Bottom of the lowest band, from local energies, in a tetragonal lattice with space group P4̄

A particle in the infinite continuum has H = −∇² + V, where

V = 0.2 C₁ + 0.2 C₂ + 0.3 C₃ − 0.4 C₄
C₁ = cos z
C₂ = cos x cos z + cos y cos z
C₃ = cos x sin z − cos y sin z
C₄ = sin x sin y sin z

The coordinates are the phases bᵢ·r of the cell's reciprocal basis, so ∇² = ∂x² + ∂y² + 0.75∂z², with energies in units of ħ²b₁²/2m. Reciprocal vectors G = (h, j, l) have integer entries, and |G|² = h² + j² + 0.75l². Bound the least energy E₀, which is measured from V's mean.

Bounds are rounded outwards (lower ones down, upper ones up). Percentages come from the printed numbers.

Term by term V ≥ −(0.2×1 + 0.2×2 + 0.3×2 + 0.4×1) = −1.6, and subdividing the cell proves V ≥ v = −0.66. To improve on E₀ ≥ −0.66, write H = (∇ + ∇S)†·(∇ + ∇S) + ε, with S real and periodic. Here ε = V + ∇²S − |∇S|² is the local energy of exp(−S). The first term is nonnegative and annihilates exp(−S), so min ε ≤ E₀ ≤ max ε (Barta).

Build S from C₁, C₂, C₃ and C₄. Each symmetrized wave C below has −∇²C = tC, so its coefficient in ∇Cᵢ·∇Cⱼ is that in CᵢCⱼ times (tᵢ + tⱼ − t)/2.

wave | t | size at most
C₁ | 0.75 | 1
C₂ | 1.75 | 2
C₃ | 1.75 | 2
C₄ | 2.75 | 1
C₅ = cos x + cos y | 1 | 2
C₆ = cos x cos y | 2 | 1
C₇ = cos 2z | 3 | 1
C₈ = cos 2x + cos 2y | 4 | 2
C₉ = cos x cos 2z + cos y cos 2z | 4 | 2
C₁₀ = cos x sin 2z − cos y sin 2z | 4 | 2
C₁₁ = cos(2x + y) + cos(x − 2y) | 5 | 2
C₁₂ = cos(2x − y) + cos(x + 2y) | 5 | 2
C₁₃ = cos x cos y cos 2z | 5 | 1
C₁₄ = sin x sin y sin 2z | 5 | 1
C₁₅ = cos 2x cos 2z + cos 2y cos 2z | 7 | 2
C₁₆ = cos 2x sin 2z − cos 2y sin 2z | 7 | 2
C₁₇ = cos 2x cos 2y | 8 | 1
C₁₈ = cos(2x + y) cos 2z + cos(x − 2y) cos 2z | 8 | 2
C₁₉ = cos(2x + y) sin 2z − cos(x − 2y) sin 2z | 8 | 2
C₂₀ = cos(2x − y) cos 2z + cos(x + 2y) cos 2z | 8 | 2
C₂₁ = cos(2x − y) sin 2z − cos(x + 2y) sin 2z | 8 | 2
C₂₂ = cos 2x cos 2y cos 2z | 11 | 1

C₁² = 1/2 + (1/2) C₇, so |∇C₁|² = 3/8 − (3/8) C₇
C₁C₂ = (1/2) C₅ + (1/2) C₉, so ∇C₁·∇C₂ = (3/8) C₅ − (3/8) C₉
C₁C₃ = (1/2) C₁₀, so ∇C₁·∇C₃ = −(3/8) C₁₀
C₁C₄ = (1/2) C₁₄, so ∇C₁·∇C₄ = −(3/8) C₁₄
C₂² = 1/2 + C₆ + (1/2) C₇ + (1/4) C₈ + C₁₃ + (1/4) C₁₅, so |∇C₂|² = 7/8 + (3/4) C₆ + (1/8) C₇ − (1/16) C₈ − (3/4) C₁₃ − (7/16) C₁₅
C₂C₃ = (1/4) C₁₆, so ∇C₂·∇C₃ = −(7/16) C₁₆
C₂C₄ = −(1/8) C₁₉ + (1/8) C₂₁, so ∇C₂·∇C₄ = (7/32) C₁₉ − (7/32) C₂₁
C₃² = 1/2 − C₆ − (1/2) C₇ + (1/4) C₈ + C₁₃ − (1/4) C₁₅, so |∇C₃|² = 7/8 − (3/4) C₆ − (1/8) C₇ − (1/16) C₈ − (3/4) C₁₃ + (7/16) C₁₅
C₃C₄ = −(1/8) C₁₁ + (1/8) C₁₂ + (1/8) C₁₈ − (1/8) C₂₀, so ∇C₃·∇C₄ = (1/32) C₁₁ − (1/32) C₁₂ − (7/32) C₁₈ + (7/32) C₂₀
C₄² = 1/8 − (1/8) C₇ − (1/8) C₈ + (1/8) C₁₅ + (1/8) C₁₇ − (1/8) C₂₂, so |∇C₄|² = 11/32 − (5/32) C₇ − (3/32) C₈ − (3/32) C₁₅ − (5/32) C₁₇ + (11/32) C₂₂

For S = s₁C₁ + s₂C₂ + s₃C₃ + s₄C₄, ε has mean −0.375 s₁² − 0.875 s₂² − 0.875 s₃² − 0.34375 s₄², and its terms include C₁ times 0.2 − 0.75 s₁, C₂ times 0.2 − 1.75 s₂, C₃ times 0.3 − 1.75 s₃ and C₄ times −0.4 − 2.75 s₄.

The coefficients 4/15, 4/35, 6/35 and −8/55 would make ∇²S cancel V. Tuned for a term-by-term estimate, S = 0.028 C₁ + 0.11 C₂ + 0.17 C₃ − 0.14 C₄ gives
ε = −0.0429065 + 0.179 C₁ + 0.0075 C₂ + 0.0025 C₃ − 0.015 C₄ − 0.00231 C₅ + 0.0126 C₆ + 0.0054565 C₇ + 0.0044 C₈ + 0.00231 C₉ + 0.00357 C₁₀ + 0.0014875 C₁₁ − 0.0014875 C₁₂ + 0.03075 C₁₃ − 0.00294 C₁₄ − 0.0055125 C₁₅ + 0.0163625 C₁₆ + 0.0030625 C₁₇ − 0.0104125 C₁₈ + 0.0067375 C₁₉ + 0.0104125 C₂₀ − 0.0067375 C₂₁ − 0.0067375 C₂₂.
The waves add up to at most 0.41903 in size, so E₀ ≥ −0.4620.

Tuned for the true minimum, S = 0.18 C₁ + 0.11 C₂ + 0.15 C₃ − 0.13 C₄ gives
ε = −0.048234375 + 0.065 C₁ + 0.0075 C₂ + 0.0375 C₃ − 0.0425 C₄ − 0.01485 C₅ + 0.0078 C₆ + 0.016090625 C₇ + 0.003746875 C₈ + 0.01485 C₉ + 0.02025 C₁₀ + 0.00121875 C₁₁ − 0.00121875 C₁₂ + 0.02595 C₁₃ − 0.01755 C₁₄ − 0.002965625 C₁₅ + 0.0144375 C₁₆ + 0.002640625 C₁₇ − 0.00853125 C₁₈ + 0.00625625 C₁₉ + 0.00853125 C₂₀ − 0.00625625 C₂₁ − 0.005809375 C₂₂.
At (0, π/2, 3π/2), ε ≈ −0.1400, and subdivision proves −0.1443 ≤ ε ≤ 0.099 everywhere.

Since min ε is concave in S, it can be maximized numerically, and then proved by subdivision. The listed waves join S in order of their terms' sizes in the last ε above. The shortfall is measured from the upper end of −0.06948 ≤ E₀ ≤ −0.06947, which Ritz's method and a Schur complement give in 505 fully symmetric functions (the ground state is positive, so it has that symmetry).

waves in S | rounded coefficients of C₁, C₂, C₃, C₄ | E₀ ≥ | relative shortfall | time
C₁, C₂, C₃ and C₄ | 0.17, 0.11, 0.15, −0.13 | −0.1418 | 104% | 0.2 s
+ C₅, C₁₀ | 0.22, 0.10, 0.15, −0.13 | −0.1244 | 79% | 0.3 s
+ C₉, C₁₃, C₁₆ | 0.21, 0.11, 0.16, −0.13 | −0.1184 | 70% | 0.4 s
+ C₇, C₁₄, C₁₈, C₁₉, C₂₀ | 0.25, 0.11, 0.17, −0.14 | −0.0926 | 33% | 0.9 s
+ C₆, C₈, C₁₁, C₁₂, C₁₅, C₁₇, C₂₁, C₂₂ | 0.25, 0.11, 0.17, −0.14 | −0.0812 | 17% | 5.2 s
+ 22 more from the previous row's ε | 0.26, 0.11, 0.17, −0.14 | −0.0721 | 3.8% | 1.4 s

Second-order perturbation theory gives −0.2²×(1/2)/0.75 − 0.2²×(1/2)/1.75 − 0.3²×(1/2)/1.75 − 0.4²×(1/8)/2.75 ≈ −0.07108, which is provably too low, by about 2.3% of |E₀|.

Scale V by λ, and compare the first row's bound and relative shortfall with those of the Schur complement on the 8 functions of least t, which lowers λV among the rest to a floor proved afresh for each λ. Barta's bounds use the unrounded coefficients.

λ | E₀ at most | floor of λV | rounded coefficients in S | Barta | Schur
0.25 | −0.00443618 | −0.165 | 0.059, 0.029, 0.042, −0.036 | −0.01148 (159%) | −0.00443635 (0.0038%)
1 | −0.06947 | −0.66 | 0.17, 0.11, 0.15, −0.13 | −0.1418 (104%) | −0.06963 (0.23%)
4 | −0.870 | −2.64 | 0.37, 0.29, 0.42, −0.38 | −1.173 (35%) | −0.946 (8.7%)
16 | −6.21 | −10.6 | 0.76, 0.59, 1.0, −1.00 | −6.95 (12%) | −9.61 (55%)

Barta's bound is the higher only at λ = 16.